Exactly solvable pieces for the spin-1 Heisenberg model on the Shastry–Sutherland lattice, J = (1/2, 1)

Spins 1 sit on the infinite Shastry–Sutherland lattice (a square lattice with orthogonal diagonal dimers, equivalent to the tiling 3².4.3.4). Its 2D cell has four sites (A1 to A4), and A2(−1,0) is A2 shifted by (−1,0) cells. Each cell's ten bonds form two symmetry classes:
class 1, J₁ = 1/2: A1–A2, A1–A2(−1,0), A1–A3, A1–A3(0,1), A2–A4, A2–A4(0,1), A3–A4, A3–A4(−1,0) (making a connected net)
class 2, J₂ = 1: A1–A4(−1,1), A2–A3 (making dimers)
H = Σ J Sᵢ·Sⱼ counts each bond once, with ħ = 1. Bound the ground-state energy per site, e.

Decimal bounds are rounded outwards (lower ones down, upper ones up). Gaps and percentages come from the printed numbers.

Let cₖ be the mean of ⟨S·S⟩ over class k. The classes have 2 and 1/2 bonds per site, so e = c₁ + (1/2)c₂. An operator inequality on a small piece, averaged over its symmetry copies, constrains c₁ and c₂ in any state. Minimizing e under such constraints gives a lower bound. A piece's sites are numbered as listed, and a sum of spins shares its letter with its quantum number.

Single bonds allow −2 ≤ c₁, c₂ ≤ 1, so e ≥ −3, with the optimum c = (−2, −2).

Stars.
(a) On the three-arm star {A1, A2, A3, A4(−1,1)}, K = S₂+S₃+S₄ and T = S₁+K give S₁·K = (1/2)T(T+1) − (1/2)K(K+1) − 1, with minimum −4 at (K, T) = (3, 2) (next −3 at (2, 1), then −2 at (1, 0)). Its bonds 1–2, 1–3 (class 1) and 1–4 (class 2) give 2c₁ + c₂ ≥ −4, which the last optimum's −6 violates.
By (a), e = (1/2)(2c₁ + c₂) ≥ −2, now at c = (−1, −2).

Simplices.
(b) On the triangle {A1, A2, A3}, T = S₁+S₂+S₃ gives S₁·S₂ + S₁·S₃ + S₂·S₃ = (1/2)T(T+1) − 3, with minimum −3 at T = 0 (next −2 at 1, then 0 at 2). Its bonds 1–2, 1–3 (class 1) and 2–3 (class 2) give 2c₁ + c₂ ≥ −3, which the last optimum's −4 violates.
By (b), e = (1/2)(2c₁ + c₂) ≥ −3/2, now at c = (−1/2, −2).

Complete multipartite pieces.
(c) On the square {A1, A4, A2, A3} (opposite corners first), K = S₁+S₂, L = S₃+S₄ and T = K+L give K·L = (1/2)T(T+1) − (1/2)L(L+1) − (1/2)K(K+1), with minimum −6 at (K, L, T) = (2, 2, 0) (next −5 at (2, 2, 1)). Its four bonds of class 1 give 4c₁ ≥ −6, which the last optimum's −2 satisfies.
They gain nothing, as c = (−1/2, −2) still satisfies the one inequality kept for these pieces.

Pieces with weighted inner bonds.
(d) On the bow tie {A1, A2(−1,0), A4(−1,1), A2, A3}, K = S₂+S₃, L = S₄+S₅, M = K+L and T = S₁+M give 2S₁·M + 2S₄·S₅ + S₂·S₃ = T(T+1) − M(M+1) + L(L+1) + (1/2)K(K+1) − 8, with minimum −9 at (K, L, M, T) = (1, 0, 1, 0), (1, 1, 2, 1), (2, 0, 2, 1) and (2, 1, 3, 2) (next −8 at (0, 1, 1, 0)). Its bonds 1–2, 1–4, 1–5, 2–3 (class 1) and 1–3, 4–5 (class 2), counted with their weights, give 7c₁ + 4c₂ ≥ −9, which the last optimum's −23/2 violates.
(e) On the 6-site piece {A1, A2, A3, A4(−1,1), A2(−1,0), A3(0,1)}, K = S₂+S₃, L = S₅+S₆, M = S₄+L, N = K+M and T = S₁+N give 2S₁·N + S₄·L + 2S₂·S₃ = T(T+1) − N(N+1) + (1/2)M(M+1) − (1/2)L(L+1) + K(K+1) − 7, with minimum −11 at (K, L, M, N, T) = (0, 2, 1, 1, 0), (0, 2, 2, 2, 1), (1, 2, 1, 2, 1) and (1, 2, 2, 3, 2) (next −10 at (0, 2, 3, 3, 2) and (1, 2, 3, 4, 3)). Its bonds 1–2, 1–3, 1–5, 1–6, 4–5, 4–6 (class 1) and 1–4, 2–3 (class 2), counted with their weights, give 10c₁ + 4c₂ ≥ −11, which the last optimum's −13 violates.
By (d) and (e), e = (1/12)(7c₁ + 4c₂) + (1/24)(10c₁ + 4c₂) ≥ −3/4 − 11/24 = −29/24, now at c = (−2/3, −13/12).

Trial states give upper bounds.
Point the spins in a plane, with A1 at 0°, A2 at 120°, A3 at 240°, A4 at 0°, and turn them by 0° and 240° per cell along the two axes. Then c₁ = cos 120° and c₂ = cos 120°, so e ≤ −3/4 = −0.75.
Or isolate the bonds {A1, A4(−1,1)} and {A2, A3}, repeated in every cell. Rotation-averaged ground states make all other bonds vanish. So e ≤ (−2 × 2)/4 = −1.

Each row keeps the pieces above it, except in the last column. Gaps run from the exact fractions above to the −1 of the product of pieces, relative to its magnitude.
pieces added | inequalities kept for these pieces (the strongest for each left side) | e ≥ | gap | e ≥ from these and single bonds
single bonds | 4 | −3.0000 | 200% | −3.0000
stars | 5 | −2.0000 | 100% | −2.0000
simplices | 1 | −1.5000 | 50% | −1.5000
complete multipartite pieces | 1 | −1.5000 | 50% | −2.5000
pieces with weighted inner bonds | 44 | −1.2084 | 21% | −1.2084
The last column also rests on:
  for complete multipartite pieces, e = (1/2)c₂ + (1/4)(4c₁) ≥ −1 − 3/2 = −5/2
Of the inequalities kept in all rows together, 46 aren't printed above, as no bound in the table needs them.

So −1.2084 ≤ e ≤ −1.0000. The product of pieces, with c = (0, −2), leaves slack 1 in (d) and 3 in (e). Multiplied by 1/12 and 1/24, that is 40% and 60% of the gap of 5/24. With e ≤ −1, the inequalities above force −1.500 ≤ c₁ ≤ 0.000.

Varying J₁ alone also uses:
  4c₁ + 3c₂ ≥ −6, from weights 3 (3–4) and 1 (1–3, 1–4, 2–3, 2–4) on the braced square {A1, A4, A2, A3}
  8c₁ + c₂ ≥ −9, from weights 2 (1–2, 1–3, 1–4, 1–5) and 1 (4–5) on the 5-site piece {A1, A2(−1,0), A3(0,1), A2, A3}
  10c₁ + 3c₂ ≥ −10, from weights 2 (1–2, 1–3, 1–4, 1–5, 1–6) and 1 (2–3, 4–5, 4–6) on the 6-site piece {A1, A2, A3, A4(−1,1), A2(−1,0), A3(0,1)}
The bound is then a broken line:
J₁ | optimal c | e ≥
0 to 1/3 | (0, −2) | −1
1/3 to 7/16 | (−3/5, −6/5) | −3/5 − (6/5)J₁
7/16 to 5/8 | (−2/3, −13/12) | −13/24 − (4/3)J₁
5/8 to 5/6 | (−7/10, −1) | −1/2 − (7/5)J₁
5/6 to 2 | (−17/14, 5/7) | 5/14 − (17/7)J₁
From J₁ = 0 to 1/3 the bound equals the energy of the product of pieces, which is therefore a ground state there.